Weighted cluster bounds for the infinite-U Hubbard model on the two-leg ladder at n = 1/2

Spin-½ electrons move on an infinite one-dimensional lattice with sites A and B in each cell, and the operators c are projected so that no site is doubly occupied. Each cell's bonds, with the far end's cell offset in brackets, are of two types:
  α (legs): A–A(1), B–B(1), with t = 1
  β (rungs): A–B, with t = 0.7
Each site has three bonds.

  H = −Σ_bonds t T_ij,

with T_ij = Σ_σ (c†_iσ c_jσ + h.c.) and n_i = n_i↑ + n_i↓. There are n = 1/2 electrons per site, or 1 per cell, and e is the ground-state energy per site. How well do clusters of 2 to 10 sites bound e from below?

Bounds are rounded outwards (lower ones down, upper ones up). Unless stated otherwise, gaps and percentages come from the printed numbers.

Single bonds. First write H as a sum of two-site operators h.
  α, 2 per cell: h = −T_12. With N = 0 to 2 electrons the lowest levels are 0, −1 and 0.
  β, 1 per cell: h = −0.7 T_12. The levels are 0, −0.7 and 0.
The minima add, so e ≥ [2 × (−1) − 0.7]/2 = −1.3500.

Upper bounds come from trial states. Uncorrelated sites, filled at random, have energy 0. A Fermi sea with one fixed spin direction on each site (a net spin of 0.25 per site) gives e ≤ −0.6760. Matrix-product states of bond dimension 16, 40 and 100 give e ≤ −0.7108, −0.7204 and −0.7227. A gap is the distance from a lower bound to −0.7227, relative to the energy 0.7227 gained over the uncorrelated sites.

Anderson's clusters. Averaging a ground state over the lattice's symmetries keeps its energy and gives equivalent terms equal means. All sites are equivalent. So if a cluster operator h has the same total coefficient, for each type of term, as one cell of H − μ Σ n_i, then 2e − μ = ⟨h⟩, which is at least the lowest level λ of h over all sectors of particle number and Sᶻ. Each bound has its own best μ, and a cluster's means refer to a mixture of the lowest states of h with the right density. The table gives the lower bound on e when each total is shared equally, and when the shares are optimized. Sites are named by position, so B1 is site B of cell 1.
row | sites | shape | bonds | largest sector | equal weights | optimized | gap | seconds
(a) | A0 B0 A1 | path | 1α 1β | 6 | −1.0595 | −1.0595 | 47% | <0.1
(b) | A0 B0 A1 B1 | 4-ring | 2α 2β | 12 | −1.0595 | −1.0595 | 47% | <0.1
(c) | A0 A1 B1 A2 | star | 2α 1β | 12 | −0.9035 | −0.9035 | 25% | <0.1
(d) | A0 B0 A1 B1 A2 | 4-ring, one dangling site | 3α 2β | 30 | −0.8885 | −0.8512 | 18% | 0.1
(e) | A0 B0 A1 B1 A2 B2 | two 4-rings | 4α 3β | 90 | −0.8238 | −0.7987 | 11% | 0.1
(f) | A0 B0 A1 B1 A2 B2 A3 | two 4-rings, one dangling site | 5α 3β | 210 | −0.8123 | −0.7896 | 9.3% | 0.4
(g) | A0 B0 A1 B1 A2 B2 A3 B3 | three 4-rings | 6α 4β | 560 | −0.8244 | −0.7865 | 8.8% | 0.3
(h) | A0 B0 A1 B1 A2 B2 A3 B3 A4 | three 4-rings, one dangling site | 7α 4β | 1680 | −0.7951 | −0.7691 | 6.4% | 3
(i) | A0 B0 A1 B1 A2 B2 A3 B3 A4 B4 | four 4-rings | 8α 5β | 4200 | −0.7806 | −0.7532 | 4.2% | 4
With equal weights (g) loses to some smaller cluster. Optimized, (h) with 9 sites beats every equal-weight row. At equal size, optimized (c) beats (b) despite having fewer bonds.

Number the sites as listed, from 1. Row (d) has bonds α 13 24 35, β 12 34. Its optimized weights, at μ = 0.13, round to
  h = −0.92 T_13 − 0.21 T_24 − 0.87 T_35 − 0.17 T_12 − 0.53 T_34 − 0.06 n_1 − 0.07 n_2 − 0.05 n_3 − 0.06 n_4 − 0.02 n_5.
With 0, 1, 2, … electrons the lowest levels are about 0.00, −1.43, −1.833, −1.832, −1.60, −0.26. The proved minimum gives e ≥ [−1.8330 + 0.13]/2 = −0.8515. A separate certificate, not shown, has less rounded coefficients, and its own minimum over all particle numbers gives −0.8512.

Row (e) has bonds α 13 24 35 46, β 12 34 56. Its optimized weights, at μ = 0.14, round to
  h = −2(T_13 + T_24 + T_35 + T_46)/4 − 0.17(T_12 + T_56)/2 − 0.53 T_34 − 0.16(n_1 + n_2 + n_5 + n_6)/4 − 0.12(n_3 + n_4)/2.
The levels are about 0.00, −1.10, −1.690, −1.738, −1.737, −1.28, −0.28. The proved minimum gives e ≥ [−1.7377 + 0.14]/2 ≥ −0.7989. A separate certificate with less rounded coefficients gives −0.7987.

Row (h) has bonds α 13 24 35 46 57 68 79, β 12 34 56 78. In its certificate, at μ = 0.13, h is the sum over rows of the coefficient times the average of the operators.
operators | equal share | mean at equal shares (uncertified) | optimized coefficient, rounded
T_ij on α bonds, total −2:
  T_13 | 1/7 | 0.72 | −0.2
  T_24 | 1/7 | 0.75 | −0.16
  T_35 | 1/7 | 0.50 | −0.47
  T_46 | 1/7 | 0.43 | −0.35
  T_57 | 1/7 | 0.56 | −0.42
  T_68 | 1/7 | 0.77 | −0.22
  T_79 | 1/7 | 0.73 | −0.18
T_ij on β bonds, total −0.7:
  T_12 | 1/4 | 0.51 | −0.03
  T_34 | 1/4 | 0.44 | −0.25
  T_56 | 1/4 | 0.43 | −0.27
  T_78 | 1/4 | 0.40 | −0.15
n_i, total −0.26:
  n_1 | 1/9 | 0.50 | −0.01
  n_2 | 1/9 | 0.50 | −0.01
  n_3 | 1/9 | 0.49 | −0.04
  n_4 | 1/9 | 0.49 | −0.04
  n_5 | 1/9 | 0.50 | −0.05
  n_6 | 1/9 | 0.49 | −0.06
  n_7 | 1/9 | 0.50 | −0.02
  n_8 | 1/9 | 0.50 | −0.03
  n_9 | 1/9 | 0.53 | 0
The levels are about 0.00, −0.85, −1.37, −1.57, −1.669, −1.668, −1.60, −1.42, −1.03, −0.26. The proved minimum gives e ≥ [−1.6686 + 0.13]/2 = −0.7693. A separate certificate with less rounded coefficients gives −0.7691. Equal weights let ⟨T_68⟩ exceed ⟨T_46⟩ by 0.34, and the optimum brings both to about 0.61.

Reweighting (h) gains 0.0260, or 36% of its gap at equal weights. By the unrounded bounds of separate runs, reweighting only T_ij gives 97% of that gain and only n_i gives 1%.

The gap 0.0464 of (h) splits among the terms of H by the difference of their uncertified means:
term | coefficient per site | mean in the bound | in the best trial state | part of the gap
T_ij on α bonds | −1 | 0.613 | 0.563 | 0.050
T_ij on β bonds | −0.35 | 0.446 | 0.456 | −0.004

Result: −0.7532 ≤ e ≤ −0.7227, a gap of 4.2%. The lower bound comes from row (i), by a separate certificate that is not shown. The best mean-field energy found, −0.6760, is too high by 0.0467 to 0.0772.